Classical spins with off-diagonal terms on the pyrochlore lattice, with J₁, Γ₁ and J₃

The infinite pyrochlore lattice has sites (0,0,0), (1,1,0), (1,0,1), (0,1,1), repeated with periods (2,2,0), (2,0,2) and (0,2,2), with metric R² = x² + y² + z². Each site has a classical unit vector S in three dimensions, and each pair of class 1 has the energy J₁ S·S′ − Γ₁ n_αn_β(S_αS′_β + S_βS′_α) and each pair of class 3 has the energy J₃ S·S′. For the separation (x, y, z) from S to S′, n is the shortest integer vector along it, and α, β are the axes on which n is not zero.

class | R² | example | pairs per site
1 | 2 | (0,0,0) to (1,1,0) | 3
3 | 8 | (0,0,0) to (−2,2,0), no site at its midpoint | 3

Bound the ground-state energy per site, E₀, for (J₁, Γ₁, J₃) = (4, −1, 1), (3, 1, 1), (1, −1, 2) and (−1, 6, 2).

Decimal bounds are rounded outwards (lower ones down, upper ones up). Gaps come from the printed bounds.

The Luttinger–Tisza method relaxes |S| = 1 on every site to ⟨|S|²⟩ = 1 on average. The energy is then a quadratic form in Fourier modes, so E₀ ≥ min λ(k), where λ is the lowest eigenvalue of Λ = ½ Σ M e^(ik·r), summed over the separations r from one sublattice to another, with M the matrix of a bond S·MS′. Here k·r = ux + vy + wz, and the sublattices are those of (0,0,0), (0,1,1), (1,0,1) and (1,1,0). The nonzero upper entries are
Λ(1x,1x) = Λ(1y,1y) = Λ(1z,1z) = J₃(cos(2u−2w) + cos(2u−2v) + cos(2v−2w))
Λ(1x,2x) = Λ(1y,2y) = Λ(1z,2z) = J₁ cos(v+w)
Λ(1x,3x) = Λ(1y,3y) = Λ(1z,3z) = J₁ cos(u+w)
Λ(1x,3z) = Λ(1z,3x) = −Γ₁ cos(u+w)
Λ(1x,4x) = Λ(1y,4y) = Λ(1z,4z) = J₁ cos(u+v)
Λ(1x,4y) = Λ(1y,4x) = −Γ₁ cos(u+v)
Λ(1y,2z) = Λ(1z,2y) = −Γ₁ cos(v+w)
Λ(2x,2x) = Λ(2y,2y) = Λ(2z,2z) = J₃(cos(2u+2v) + cos(2u+2w) + cos(2v−2w))
Λ(2x,3x) = Λ(2y,3y) = Λ(2z,3z) = J₁ cos(u−v)
Λ(2x,3y) = Λ(2y,3x) = Γ₁ cos(u−v)
Λ(2x,4x) = Λ(2y,4y) = Λ(2z,4z) = J₁ cos(u−w)
Λ(2x,4z) = Λ(2z,4x) = Γ₁ cos(u−w)
Λ(3x,3x) = Λ(3y,3y) = Λ(3z,3z) = J₃(cos(2u+2v) + cos(2u−2w) + cos(2v+2w))
Λ(3x,4x) = Λ(3y,4y) = Λ(3z,4z) = J₁ cos(v−w)
Λ(3y,4z) = Λ(3z,4y) = Γ₁ cos(v−w)
Λ(4x,4x) = Λ(4y,4y) = Λ(4z,4z) = J₃(cos(2u+2w) + cos(2u−2v) + cos(2v+2w))

Symmetric points of the zone, with some exact eigenvalues, are:
k₁ = (0°, 0°, 0°): 3J₃ − J₁ − Γ₁ (×5), 2Γ₁ + 3J₃ − J₁, and six more
k₂ = (90°, 0°, 0°): −J₁ − Γ₁ − J₃ (×2), −J₁ − J₃ (×2), J₁ − Γ₁ − J₃ (×2), Γ₁ − J₁ − J₃ (×2), J₁ − J₃ (×2), J₁ + Γ₁ − J₃ (×2)
k₃ = (90°, 45°, 0°): −J₁ − Γ₁ − J₃ (×2), −J₁ − J₃ (×2), J₁ − Γ₁ − J₃ (×2), Γ₁ − J₁ − J₃ (×2), J₁ − J₃ (×2), J₁ + Γ₁ − J₃ (×2)
k₄ = (45°, 45°, 45°): −J₁ − Γ₁ − J₃ (×3), 3J₃ (×3), and six more

For (4, −1, 1), the largest singular value of M is 5 in class 1 and 1 in class 3, so term by term E₀ ≥ −3·5 − 3·1 = −18.
In floating point, λ = −3, −6, −6, −6.6847 at the symmetric points. The least found is −6.6847, at k₄. A grid of N steps along each reciprocal period misses at most B(2π/N)²/8, where B sums bounds on Λ's second derivatives in those phases. With B = 21/2, the grids N = 8, 64, 8192 (refined only where needed, in interval arithmetic) each have the least λ = −6.68466, and so prove E₀ ≥ −7.50, −6.698, −6.6847, in 10 s. The eigenvector at (45°, 45°, 45°) would need |S|² = (0, 4/3, 4/3, 4/3) on the sublattices.
Noncoplanar spins, optimized in the 16-site cell with periods (2,0,2), (2,4,−2), (−2,4,2) (directions not listed), have energies per site, coupling by coupling, of (−3.96988, −1.52190, −1) and E ≤ −6.4917. So −6.6847 ≤ E₀ ≤ −6.4917. Relative to the size of the upper bound, the gaps were 177% (terms) and 3.0% (Luttinger–Tisza).

For (3, 1, 1), the largest singular value of M is 4 in class 1 and 1 in class 3, so term by term E₀ ≥ −3·4 − 3·1 = −15.
Here λ = −1, −5, −5, −5 at the symmetric points. The least found is −11/2, at k = (60°, 60°, 0°). With B = 9, the grids N = 8, 64, 8192 have the least λ = −5.4142, −5.4984, −11/2, and so prove E₀ ≥ −6.11, −5.5093, −5.5001, in 20 s. The eigenvector there would need |S|² = (0, 2, 2, 0) on the sublattices.
Coplanar spins with periods (2,0,2), (2,0,−2), (0,4,0), pointing along [−1,0,1] at (0,0,0), (3,2,1); [−1,0,−1] at (1,1,0), (2,3,1); [1,0,−1] at (1,0,1), (2,2,0); [1,0,1] at (0,1,1), (3,3,0), have energies (−3, −1, −1) and E = −5. So −5.5001 ≤ E₀ ≤ −5. The gaps were 200% (terms) and 10% (Luttinger–Tisza).

For (1, −1, 2), the largest singular value of M is 2 in class 1 and 2 in class 3, so term by term E₀ ≥ −3·2 − 3·2 = −12.
Here λ = 3, −4, −4, −4.7321 at the symmetric points. The least found is −5.1174, at k = (59.5°, 59.5°, 0°). With B = 27/2, the grids N = 8, 64, 8192 have the least λ = −5.0017, −5.1166, −5.1174, and so prove E₀ ≥ −6.05, −5.133, −5.1175, in 10 s. The eigenvector there would need |S|² = (0.05, 1.95, 1.95, 0.05) on the sublattices.
Noncoplanar spins, optimized in the 16-site cell with periods (2,0,2), (2,4,−2), (−2,4,2) (directions not listed), have energies (−0.89248, −1.69227, −2) and E ≤ −4.5847. So −5.1175 ≤ E₀ ≤ −4.5847. The gaps were 162% (terms) and 12% (Luttinger–Tisza).

For (−1, 6, 2), the largest singular value of M is 7 in class 1 and 2 in class 3, so term by term E₀ ≥ −3·7 − 3·2 = −27.
Here λ = −1.8489, −9, −9, −9.5887 at the symmetric points. The least found is −10.1849, at k = (59.2°, 59.2°, 0°). With B = 69/4, the grids N = 8, 64, 8192 have the least λ = −10.0657, −10.1849, −10.1849, and so prove E₀ ≥ −11.4, −10.206, −10.1850, in 10 s. The eigenvector there would need |S|² = (0.06, 1.94, 1.94, 0.06) on the sublattices.
Noncoplanar spins, optimized in the 16-site cell with periods (2,0,2), (2,4,−2), (−2,4,2) (directions not listed), have energies (−1.6281, −5.9241, −2) and E ≤ −9.5522. So −10.1850 ≤ E₀ ≤ −9.5522. The gaps were 183% (terms) and 6.6% (Luttinger–Tisza).